A sum of squares for two coupled anharmonic coordinates

(a) A particle in two dimensions has H = −∇² + V with V = 2x⁴ + x³y + 4y⁴ − y²/4 (ħ²/2m = 1). E₀ is its lowest energy. Enclose E₀ between a sum of squares and a Gaussian.
(b) As in (a), with V = 2x⁴ + x³y + 4y⁴ − y².
(c) As in (a), with V = 2x⁴ + x³y + 4y⁴ − 2y².

Bounds are rounded outwards (lower ones down, upper ones up). Gaps and percentages come from the rounded numbers as printed.

(a) For any real vector field W, H = ΣAᵢ†Aᵢ + U with Aᵢ = ∂ᵢ + Wᵢ and U = V + div W − |W|². So E₀ ≥ min U.

W = (4x/3, 4y/3) has div W = 8/3 and |W|² = 16x²/9 + 16y²/9, so
  U = 2x⁴ + x³y + 4y⁴ − 16x²/9 − 73y²/36 + 8/3
    = 2(x² + xy/4 − y²/4 − 4/9)² + (31/8)(xy/31 + y² − 89/279)² + (27/31)(xy + 65/216)² + 9323/5184
and E₀ ≥ 9323/5184 > 1.79.

Upper bound. Let ψ² be Gaussian with covariance C = [[α, κ], [κ, β]] and mean 0, so that its kinetic energy is tr C⁻¹/4. Here ⟨V⟩ = 6α² + 3ακ + 12β² − β/4. With α = 1/4, β = 1/4 and κ = 0, E₀ ≤ (1 + 1) + (3/8 + 3/4 − 1/16) = 49/16 < 3.07.

So 1.79 ≤ E₀ ≤ 3.07, a gap of 43% of the zero-point energy (2.96). Numerically (uncertified) E₀ ≈ 2.955. On the same scale the lower bound misses it by 39%, and the upper by 3.9%.

(b) W = (x, y) has div W = 2 and |W|² = x² + y², so
  U = 2x⁴ + x³y + 4y⁴ − x² − 2y² + 2
    = 2(x² + xy/4 − y²/4 − 1/4)² + (31/8)(xy/31 + y² − 9/31)² + (27/31)(xy + 5/27)² + 41/27
and E₀ ≥ 41/27 > 1.51.

Upper bound. Here ⟨V⟩ = 6α² + 3ακ + 12β² − β. With α = 1/4, β = 1/4 and κ = 0, E₀ ≤ (1 + 1) + (3/8 + 3/4 − 1/4) = 23/8 < 2.88.

So 1.51 ≤ E₀ ≤ 2.88, a gap of 48% of the zero-point energy (2.84). Numerically (uncertified) E₀ ≈ 2.775. On the same scale the lower bound misses it by 45%, and the upper by 3.7%.

(c) W = (x, y) has div W = 2 and |W|² = x² + y², so
  U = 2x⁴ + x³y + 4y⁴ − x² − 3y² + 2
    = 2(x² + xy/4 − y²/4 − 1/4)² + (31/8)(xy/31 + y² − 13/31)² + (27/31)(xy + 11/54)² + 125/108
and E₀ ≥ 125/108 > 1.15.

W = (4x/3 + y/12, x/12 + 4y/3) has div W = 8/3 and |W|² = 257x²/144 + 4xy/9 + 257y²/144, so
  U = 2x⁴ + x³y + 4y⁴ − 257x²/144 − 4xy/9 − 545y²/144 + 8/3
    = 2(x² + xy/4 − y²/8 − 257/576)² + (127/32)(2xy/127 + y² − 513/1016)² + (95/254)(xy + 593/6840)² + 102919/82080
and E₀ ≥ 102919/82080 > 1.25.

Upper bound. Here ⟨V⟩ = 6α² + 3ακ + 12β² − 2β. With α = 1/4, β = 1/4 and κ = 0, E₀ ≤ (1 + 1) + (3/8 + 3/4 − 1/2) = 21/8 < 2.63.

So 1.25 ≤ E₀ ≤ 2.63, a gap of 50% of the zero-point energy (2.77). Numerically (uncertified) E₀ ≈ 2.516. On the same scale the lower bounds 1.15 and 1.25 miss it by 49% and 46%, and the upper by 4.1%.